The one-dimensional soft-Coulomb model of [He–H–H–H]²⁺

Three electrons on a continuous line repel by w(r) = 1/√(r² + 1), in atomic units. Fixed nuclei of charges 2, 1, 1 and 1 at x = −6, −2, 2 and 6 attract each with v(x) = −2/√((x + 6)² + 1) − 1/√((x + 2)² + 1) − 1/√((x − 2)² + 1) − 1/√((x − 6)² + 1). E is the lowest doublet, and E′ the lowest quartet. Nuclear repulsion is not included.

Bounds, including those on v and orbital energies, are rounded outwards (lower ones down, upper ones up). Gaps come from the printed numbers.

Cutting the line at ±14 with Neumann conditions can only lower E, and v ≥ −0.444 outside. With one, two or three electrons out there, their repulsion dropped and the rest bounded as below, the energy is at least −3.315 − 0.444 = −3.759, −1.956 − 2 × 0.444 = −2.844 or −3 × 0.444 = −1.332. So a lower bound for |x| < 14 holds on the whole line, up to −3.759.

At the nuclei, v(−6) = −2 − 1/√17 − 1/√65 − 1/√145 = −2.450, v(−2) = −2/√17 − 1 − 1/√17 − 1/√65 = −1.852, v(2) = −2/√65 − 1/√17 − 1 − 1/√17 = −1.733 and v(6) = −2/√145 − 1/√65 − 1/√17 − 1 = −1.533. Inside the cuts, orbitals 1 to 4 have energies of at least −1.956, −1.576, −1.435, −1.255. Dropping w gives E ≥ −2 × 1.956 − 1.576 = −5.488.

A preliminary trial state gives E ≤ −4.42. Bazley's inequality w ≥ P[P(w + c)⁻¹P]⁻¹P − c holds for any projection P and shift c > 0. If P keeps the orbital products with energy under the cutoff −4.42 + 3c, all others stay at or above −4.42, and a finite matrix gives the bound. Projected singly, the pairs in the orbitals (1,1,2), even or odd under exchange, would trade means for harmonic means:
pair | number | ⟨w⟩ | 1/⟨1/(w + 0.02)⟩ − 0.02
(1,1) even | 1 | 0.738 | 0.661
(1,2) odd | 1.5 | 0.310 − 0.029 ≈ 0.281 | 0.241
(1,2) even | 0.5 | 0.310 + 0.029 ≈ 0.339 | 0.259
First order is about −5.488 + 0.738 + 1.5 × 0.281 + 0.5 × 0.339 ≈ −4.159. The cutoff −4.36 keeps 31 doublets and gives −4.448. The best trial state's main configurations in the first eight orbitals have these uncertified weights.
orbitals | energy | in that matrix's lowest state | in the best trial state
(1,1,3) | −2 × 1.956 − 1.435 = −5.347 | 0.6327 | 0.5811
(1,1,2) | −2 × 1.956 − 1.576 = −5.488 | 0.2000 | 0.1731
(1,2,3) | −1.956 − 1.576 − 1.435 = −4.967 | 0.0799 | 0.1221
(1,1,4) | −2 × 1.956 − 1.255 = −5.167 | 0.0401 | 0.0409
(1,2,4) | −1.956 − 1.576 − 1.255 = −4.787 | 0.0206 | 0.0311
(1,2,2) | −1.956 − 2 × 1.576 = −5.108 | 0.0047 | 0.0084
(2,2,3) | −2 × 1.576 − 1.435 = −4.587 | 0.0053 | 0.0072
all others | – | 0.0167 | 0.0361

Rayleigh–Ritz with walls at ±14 gives upper bounds, and gaps are relative to w's effect, 1.06.
c | cutoff | Neumann states | lower | upper | gap | time
0.02 | −4.36 | 31 | −4.448 | −4.413 | 3.3% | 30 ms
0.2 | −3.82 | 86 | −4.4348 | −4.4249 | 0.93% | 40 ms
0.5 | −2.92 | 321 | −4.4302 | −4.4274 | 0.26% | 80 ms
1 | −1.42 | 1224 | −4.42876 | −4.42813 | 0.059% | 0.72 s
So −4.42876 ≤ E ≤ −4.42813. Removing electrons in turn (the least spin is lowest, by Lieb–Mattis) leaves [He–H–H–H]³⁺ in [−3.31487, −3.31486], costing 1.11326 to 1.11390, then [He–H–H–H]⁴⁺ in [−1.95535, −1.95534], costing 1.35951 to 1.35953.

The same method encloses the other state.
state | bound without w (inside the cuts) | main orbitals and weight | lower | upper | minus E
lowest quartet | −4.967 | (1,2,3), 69% | −4.333392 | −4.333369 | [0.094738, 0.095391]

Moving the four nuclei gives:
spacings | nuclear repulsion | that plus E | E′ − E
3, 3, 3 | 4w(3) + 3w(6) + 2w(9) = 1.9790 | [−2.9872, −2.9859] | [0.15961, 0.16123]
3.5, 3.5, 3.5 | 4w(3.5) + 3w(7) + 2w(10.5) = 1.7128 | [−2.9536, −2.9522] | [0.11966, 0.12109]
4, 4, 4 | 4w(4) + 3w(8) + 2w(12) = 1.508338 | [−2.92043, −2.91979] | [0.094738, 0.095391]
4.5, 4.5, 4.5 | 4w(4.5) + 3w(9) + 2w(13.5) = 1.3468 | [−2.8954, −2.8922] | [0.07845, 0.08160]
5.5, 5.5, 5.5 | 4w(5.5) + 3w(11) + 2w(16.5) = 1.1081 | [−2.8647, −2.8606] | [0.06544, 0.06958]
The total rises at each step outwards.